A ladder of bounds on the lowest ¹Σg⁺, ³Σu⁺ and ¹Σu⁺ levels of Li₂H₂⁶⁺ (line with spacings R, 2R/3 and R, R = 1.25 bohr)

Two electrons move in the continuum around fixed nuclei: Li(1), H(1), H(2) and Li(2) lie on a line in that order, with spacings R, 2R/3 and R, where R = 1.25. In atomic units Ĥ = h₁ + h₂ + 1/r₁₂, with h = −∇²/2 − 3/r_Li(1) − 1/r_H(1) − 1/r_H(2) − 3/r_Li(2). Energies omit the nuclear repulsion, 1/0.8333 + 2·3/1.25 + 2·3/2.0833 + 9/3.3333 ≈ 11.580. The point group is D∞h, of whose rotations about the z axis only multiples of 45° are used to sort the states. In each of the sectors ¹Σg⁺ (totally symmetric), ³Σu⁺ (transforming like z) and ¹Σu⁺, the levels are E₀ ≤ E₁ ≤ …, with each multiplet counted once. Enclose E₀.

Bounds are rounded outwards (lower ones and ρ down, upper ones up). Percentage gaps come from the printed numbers.

The simplest bound unites the centres. With the hydrogen-like g_A = −∇²/2 − 8/r_A, h = (3/8)g_Li(1) + (1/8)g_H(1) + (1/8)g_H(2) + (3/8)g_Li(2), so dropping the repulsion and filling each g's shells gives at least −64 for singlets (1s²) and −40 for triplets (1s 2s). The states of h below −1.62 are counted by the eigenvalues above 1 of its Birman–Schwinger kernel. Expanding that in 2024 Sturmians, with a bound on the rest, shows that eigenvalue number 25 is at most 0.974, so there are only 24: 6×σg + 4×σu + 3×πu + 2×πg + δg + δu. Gaussian orbitals |i⟩ approximate those, and 2×σu + 2×πu + πg + 2×σg more allow for correlation. Bounds on their residuals prove h ≥ Σ eᵢ|i⟩⟨i| − 1.62(1 − P), where P projects on all 34. These are the main ones used below, with their radius about the centre of charge, their mean inverse distance from each kind of centre (which shows where they sit) and their e:

orbital | √⟨r²⟩ | ⟨1/r_Li(1)⟩ | ⟨1/r_H(1)⟩ | e
1σg | 1.68 | 1.59 | 0.71 | −6.746
1σu | 1.70 | 1.64 | 0.67 | −6.716
2σg | 1.04 | 0.73 | 1.43 | −4.862
2σu | 1.5 | 0.79 | 1.05 | −3.373
3σg | 2.3 | 0.51 | 0.56 | −2.790

¹Σg⁺ has 8·9/2 (σg⊗σg) + 6·7/2 (σu⊗σu) + 5·6/2 (πu⊗πu) + 3·4/2 (πg⊗πg) + 1·2/2 (δg⊗δg) + 1·2/2 (δu⊗δu) = 80 configurations. ³Σu⁺ has 8·6 (σg⊗σu) + 5·3 (πu⊗πg) + 1·1 (δg⊗δu) = 64 configurations. ¹Σu⁺ has 8·6 (σg⊗σu) + 5·3 (πu⊗πg) + 1·1 (δg⊗δu) = 64 configurations. Without repulsion a configuration has its bare energy, the sum of its e. A state with an electron outside P is only known to lie above −6.746 − 1.62 = −8.366, a ceiling on every bound from these orbitals. Bazley's projection restores part of the repulsion: by Cauchy–Schwarz, 1/r₁₂ is at least the operator that is (Q r₁₂ Q)⁻¹ on a set Q of configurations and 0 elsewhere, so that replacement lowers every level.

Alone in Q, a configuration is lifted by 1/⟨r₁₂⟩, which is less than its true ⟨1/r₁₂⟩, while the others stay at their bare energies. The lowest few are:

sector | configuration | bare | ⟨r₁₂⟩ | bare + 1/⟨r₁₂⟩ | ⟨1/r₁₂⟩
¹Σg⁺ | (1σg)² | −6.746 − 6.746 = −13.492 | 1.984 | −12.99 | 1.05
¹Σg⁺ | (1σu)² | −6.716 − 6.716 = −13.432 | 2.002 | −12.93 | 1.08
¹Σg⁺ | 1σg 2σg | −6.746 − 4.862 = −11.608 | 1.788 | −11.05 | 0.772
¹Σg⁺ | 1σu 2σu | −6.716 − 3.373 = −10.089 | 1.958 | −9.58 | 0.807
³Σu⁺ | 1σg 1σu | −6.746 − 6.716 = −13.462 | 3.227 | −13.15 | 0.320
³Σu⁺ | 1σu 2σg | −6.716 − 4.862 = −11.578 | 1.923 | −11.06 | 0.608
³Σu⁺ | 1σg 2σu | −6.746 − 3.373 = −10.119 | 2.022 | −9.62 | 0.646
³Σu⁺ | 1σu 3σg | −6.716 − 2.790 = −9.506 | 2.681 | −9.13 | 0.459
¹Σu⁺ | 1σg 1σu | −6.746 − 6.716 = −13.462 | 0.7596 | −12.15 | 1.82
¹Σu⁺ | 1σu 2σg | −6.716 − 4.862 = −11.578 | 1.793 | −11.02 | 0.739
¹Σu⁺ | 1σg 2σu | −6.746 − 3.373 = −10.119 | 1.940 | −9.60 | 0.810
¹Σu⁺ | 1σu 3σg | −6.716 − 2.790 = −9.506 | 2.668 | −9.13 | 0.503

With Q made of all configurations of the lowest orbitals (44 s in all), each sector's first two levels are bounded as follows:

orbitals | size of Q in ¹Σg⁺ | E₀ ≥ | E₁ ≥ | size of Q in ³Σu⁺ | E₀ ≥ | E₁ ≥ | size of Q in ¹Σu⁺ | E₀ ≥ | E₁ ≥
1 | 1 | −13.432 | −12.988 | 0 | −13.462 | −11.578 | 0 | −13.462 | −11.578
2 | 2 | −13.153 | −12.145 | 1 | −13.153 | −11.578 | 1 | −12.146 | −11.578
3 | 4 | −13.149 | −12.123 | 2 | −13.148 | −11.047 | 2 | −12.127 | −10.984
5 | 5 | −13.149 | −12.121 | 2 | −13.148 | −11.047 | 2 | −12.127 | −10.984
8 | 8 | −13.148 | −12.106 | 5 | −13.147 | −11.015 | 5 | −12.109 | −10.938
11 | 18 | −13.147 | −12.077 | 13 | −13.146 | −11.011 | 13 | −12.080 | −10.933
19 | 25 | −13.147 | −12.074 | 16 | −13.146 | −11.010 | 16 | −12.077 | −10.932
24 | 42 | −13.146 | −12.066 | 31 | −13.145 | −11.008 | 31 | −12.068 | −10.926
29 | 54 | −13.146 | −12.039 | 43 | −13.145 | −11.004 | 43 | −12.044 | −10.920
34 | 80 | −13.145 | −11.970 | 64 | −13.145 | −11.001 | 64 | −11.973 | −10.904

For a normalized ψ of K symmetrized correlated Gaussians, λ = ⟨Ĥ⟩ is an upper bound and r = (Ĥ − λ)ψ is the residual. If λ < ρ ≤ E₁, then (Ĥ − E₀)(Ĥ − ρ) ≥ 0, which gives Temple's E₀ ≥ λ − ‖r‖²/(ρ − λ). Even with half its kinetic energy, h is certified to stay above −14. So with T the electrons' kinetic energy and any s > 0, Ĥ + c ≥ (T + s)/2 for c = 28 + s/2. Dividing the product by Ĥ + c discounts the residual's short wavelengths, and gives the weighted bound E₀ ≥ λ − μ(ρ + c)/(ρ − λ) for a certified μ ≥ 2⟨r|(T + s)⁻¹|r⟩. Both norms are rounded up far enough to cover the rounding of λ.

¹Σg⁺ has ρ = −11.97, s = 5 and c = 30.5:

K | λ | ‖r‖² | μ | Temple's bound | weighted bound | seconds
4 | −13.075 | 29.0 | 0.126 | −39.4 | −15.188 | 0.2
8 | −13.129 | 13.6 | 0.0249 | −24.9 | −13.528 | 0.5
16 | −13.1399 | 7.61 | 0.00419 | −19.65 | −13.2063 | 1.2
32 | −13.1415 | 3.61 | 0.000650 | −16.23 | −13.1518 | 2.4
64 | −13.141825 | 1.22 | 6.33×10⁻⁵ | −14.19 | −13.142826 | 6.3
128 | −13.1418471 | 0.504 | 3.93×10⁻⁶ | −13.572 | −13.1419093 | 22
256 | −13.1418482 | 0.331 | 6.45×10⁻⁷ | −13.425 | −13.1418584 | 84

In the last row ρ − λ = 1.1718482, so the weighted bound subtracts 6.45×10⁻⁷·18.53/1.1718482 ≤ 0.0000102.

³Σu⁺ has ρ = −11.001, s = 5 and c = 30.5:

K | λ | ‖r‖² | μ | Temple's bound | weighted bound | seconds
2 | −12.921 | 43.2 | 0.443 | −35.5 | −17.420 | 0.09
4 | −13.075 | 29.0 | 0.125 | −27.1 | −14.251 | 0.2
8 | −13.130 | 14.0 | 0.0198 | −19.71 | −13.312 | 0.4
16 | −13.1394 | 6.04 | 0.00358 | −15.97 | −13.1721 | 0.9
32 | −13.14086 | 2.74 | 0.000440 | −14.43 | −13.14487 | 2.0
64 | −13.141024 | 0.976 | 3.56×10⁻⁵ | −13.598 | −13.141349 | 6.6
128 | −13.1410361 | 0.429 | 2.33×10⁻⁶ | −13.342 | −13.1410574 | 22

In the last row ρ − λ = 2.1400361, so the weighted bound subtracts 2.33×10⁻⁶·19.499/2.1400361 ≤ 0.0000213.

¹Σu⁺ has ρ = −10.904, s = 5 and c = 30.5:

K | λ | ‖r‖² | μ | Temple's bound | weighted bound | seconds
4 | −11.716 | 23.7 | 0.167 | −41.0 | −15.747 | 0.2
8 | −11.803 | 16.2 | 0.0715 | −29.9 | −13.362 | 0.4
16 | −11.830 | 10.9 | 0.0177 | −23.7 | −12.205 | 0.9
32 | −11.8376 | 3.34 | 0.00278 | −15.42 | −11.8960 | 2.0
64 | −11.83872 | 1.58 | 0.000310 | −13.53 | −11.84522 | 6.2
128 | −11.838836 | 0.778 | 2.28×10⁻⁵ | −12.672 | −11.839314 | 22
256 | −11.8388434 | 0.321 | 3.25×10⁻⁶ | −12.183 | −11.8389116 | 80

In the last row ρ − λ = 0.9348434, so the weighted bound subtracts 3.25×10⁻⁶·19.596/0.9348434 ≤ 0.0000682.

Here are the lower bounds together. In brackets is each one's gap to the best upper bound, relative to the ionization energy (the ion's ground energy, from a separate trial function, less this level's upper bound: −6.745 + 13.141 = 6.396 for ¹Σg⁺, −6.745 + 13.141 = 6.396 for ³Σu⁺, −6.745 + 11.838 = 5.093 for ¹Σu⁺).

method | ¹Σg⁺ | ³Σu⁺ | ¹Σu⁺
united centres | −64 (795%) | −40 (420%) | −64 (1024%)
bare | −13.492 (5.5%) | −13.462 (5.0%) | −13.462 (32%)
Bazley, one configuration | −13.432 (4.5%) | −13.153 (0.19%) | −12.146 (6.0%)
Bazley, 34 orbitals | −13.145 (0.049%) | −13.145 (0.062%) | −11.973 (2.6%)
Temple | −13.425 (4.4%) | −13.342 (3.1%) | −12.183 (6.8%)
weighted | −13.1418584 (0.00016%) | −13.1410574 (0.00033%) | −11.8389116 (0.0013%)
E₀ ∈ | [−13.1418584, −13.1418482] | [−13.1410574, −13.1410361] | [−11.8389116, −11.8388434]

³Σu⁺ − ¹Σg⁺ is in [0.0007908, 0.0008223], and the first row whose bound on ³Σu⁺ proves that order is "weighted". ¹Σu⁺ − ¹Σg⁺ is in [1.3029366, 1.3030150], and the first row whose bound on ¹Σu⁺ proves that order is "Bazley, one configuration". Adding 11.58 for the centres puts ¹Σg⁺ above −1.562, at least 7.438 above separated ground-state Li²⁺ + Li²⁺ + H⁺ + H⁺ (−9/2 − 9/2 = −9). Adding 11.58 for the centres puts ³Σu⁺ above −1.562, at least 7.438 above separated ground-state Li²⁺ + Li²⁺ + H⁺ + H⁺. The lowest triplet is ³Σu⁺, as the same methods give ³Σg⁺ ≥ −11.033, ³Πu ≥ −9.662, ³Πg ≥ −9.636 and at least −8.601 in every other sector. The last trial functions have these means, which are not bounds (Σ runs over the electrons, and equivalent centres are averaged):

state | kinetic energy | r₁₂ | 1/r₁₂ | Σ1/r_Li(1) | Σ1/r_H(1)
¹Σg⁺ | 8.751 | 3.25 | 0.318 | 3.246 | 1.368
³Σu⁺ | 8.763 | 3.25 | 0.317 | 3.248 | 1.367
¹Σu⁺ | 6.788 | 0.997 | 1.401 | 2.829 | 1.527